Power iteration with two-sided bounds for the Bose–Hubbard model on a cube

The bonds ⟨ij⟩ are 1–2, 1–4, 1–5, 2–3, 2–6, 3–4, 3–7, 4–8, 5–6, 5–8, 6–7, 7–8. N bosons have H = −Σ t(bᵢ†bⱼ + bⱼ†bᵢ) + Σ U nᵢ(nᵢ − 1)/2. Enclose the lowest eigenvalue E₀ for
  (a) N = 2; t = 1; U = 1
  (b) N = 2; t = 1; U = 3
  (c) N = 2; t = 1; U = 6
  (d) N = 2; t = 1; U = −1

Bounds are rounded outwards (lower ones down, upper ones up). Percentages come from the rounded numbers as printed.

(a) Use the symmetric wavefunction ψ of the N positions, labelled by the sites' occupations. A hop from a site with n bosons then carries a factor n. No off-diagonal element is positive, so by Perron–Frobenius some ground state is nonnegative and has every symmetry. Up to the site permutations (1 2 3 7 8 5)(4 6), (1 3)(5 7) and (1 6)(4 7), the amplitudes (with their weights) are ψ₁ on 20000000 (8), ψ₂ on 11000000 (24), ψ₃ on 10100000 (24), ψ₄ on 10000010 (8). The weight w counts the configurations that share an amplitude, times N!/Π nᵢ!. H is symmetric for the squared norm Σ wψ², and ⟨H⟩ = Σ wψ(Hψ)/Σ wψ². On the amplitudes, H acts as
  (Hψ)₁ = ψ₁ − 6ψ₂
  (Hψ)₂ = −2ψ₁ − 4ψ₃
  (Hψ)₃ = −4ψ₂ − 2ψ₄
  (Hψ)₄ = −6ψ₃

For any positive ψ, E₀ lies between the least and the greatest ratio Hψ/ψ (Collatz–Wielandt), taken entry by entry. A well-chosen constant minus H amplifies the ground state. Apply 2 − H repeatedly, removing common factors. Each row gives valid bounds, rounded outwards, with the first entry that sets each, and the best are kept:
ψ | Hψ | least ratio | greatest ratio
(1, 1, 1, 1) | (−5, −6, −6, −6) | −6.0000 (ψ₂) | −5.0000 (ψ₁)
(7, 8, 8, 8) | (−41, −46, −48, −48) | −6.0000 (ψ₃) | −5.7500 (ψ₂)
(55, 62, 64, 64) | (−317, −366, −376, −384) | −6.0000 (ψ₄) | −5.7636 (ψ₁)
(427, 490, 504, 512) | (−2513, −2870, −2984, −3024) | −5.9207 (ψ₃) | −5.8571 (ψ₂)
The last ψ has ⟨H⟩ = −90816376/15414568 ≤ −5.8915.

Hence −5.9207 ≤ E₀ ≤ −5.8915, a gap of 0.50% of the trial energy's depth below the best unsymmetrized configuration (at 0). Numerically (uncertified) E₀ ≈ −5.8917, so the lower bound has over 99% of the slack.

(b) Now
  (Hψ)₁ = 3ψ₁ − 6ψ₂
  (Hψ)₂ = −2ψ₁ − 4ψ₃
  (Hψ)₃ = −4ψ₂ − 2ψ₄
  (Hψ)₄ = −6ψ₃

Apply 3 − H repeatedly:
ψ | Hψ | least ratio | greatest ratio
(1, 1, 1, 1) | (−3, −6, −6, −6) | −6.0000 (ψ₂) | −3.0000 (ψ₁)
(2, 3, 3, 3) | (−12, −16, −18, −18) | −6.0000 (ψ₁) | −5.3333 (ψ₂)
(18, 25, 27, 27) | (−96, −144, −154, −162) | −6.0000 (ψ₄) | −5.3333 (ψ₁)
(150, 219, 235, 243) | (−864, −1240, −1362, −1410) | −5.8025 (ψ₄) | −5.6621 (ψ₂)
The last ψ has ⟨H⟩ = −17976960/3128856 ≤ −5.7455.

Hence −5.8025 ≤ E₀ ≤ −5.7455, a gap of 0.99% of the trial energy's depth below the best unsymmetrized configuration (at 0). Numerically E₀ ≈ −5.7462, so the lower bound has 99% of the slack.

(c) Now
  (Hψ)₁ = 6ψ₁ − 6ψ₂
  (Hψ)₂ = −2ψ₁ − 4ψ₃
  (Hψ)₃ = −4ψ₂ − 2ψ₄
  (Hψ)₄ = −6ψ₃

Apply 5 − H repeatedly:
ψ | Hψ | least ratio | greatest ratio
(1, 1, 1, 1) | (0, −6, −6, −6) | −6.0000 (ψ₂) | 0.0000 (ψ₁)
(5, 11, 11, 11) | (−36, −54, −66, −66) | −7.2000 (ψ₁) | −4.9090 (ψ₂)
(61, 109, 121, 121) | (−288, −606, −678, −726) | −6.0000 (ψ₄) | −4.7213 (ψ₁)
The last ψ has ⟨H⟩ = (−140544 − 1585296 − 1968912 − 702768)/(29768 + 285144 + 351384 + 117128) ≤ −5.6132.

Hence −6 ≤ E₀ ≤ −5.6132, a gap of 6.9% of the trial energy's depth below the best unsymmetrized configuration (at 0). Numerically E₀ ≈ −5.6214, so the lower bound has 98% of the slack.

(d) Now
  (Hψ)₁ = −ψ₁ − 6ψ₂
  (Hψ)₂ = −2ψ₁ − 4ψ₃
  (Hψ)₃ = −4ψ₂ − 2ψ₄
  (Hψ)₄ = −6ψ₃

Apply 1 − H repeatedly:
ψ | Hψ | least ratio | greatest ratio
(1, 1, 1, 1) | (−7, −6, −6, −6) | −7.0000 (ψ₁) | −6.0000 (ψ₂)
(8, 7, 7, 7) | (−50, −44, −42, −42) | −6.2858 (ψ₂) | −6.0000 (ψ₃)
(58, 51, 49, 49) | (−364, −312, −302, −294) | −6.2759 (ψ₁) | −6.0000 (ψ₄)
(422, 363, 351, 343) | (−2600, −2248, −2138, −2106) | −6.1929 (ψ₂) | −6.0911 (ψ₃)
The last ψ has ⟨H⟩ = −52151552/8485144 ≤ −6.1462.

Hence −6.1929 ≤ E₀ ≤ −6.1462, a gap of 0.91% of the trial energy's depth below the best unsymmetrized configuration (at −1). Numerically E₀ ≈ −6.1465, so the lower bound has over 99% of the slack.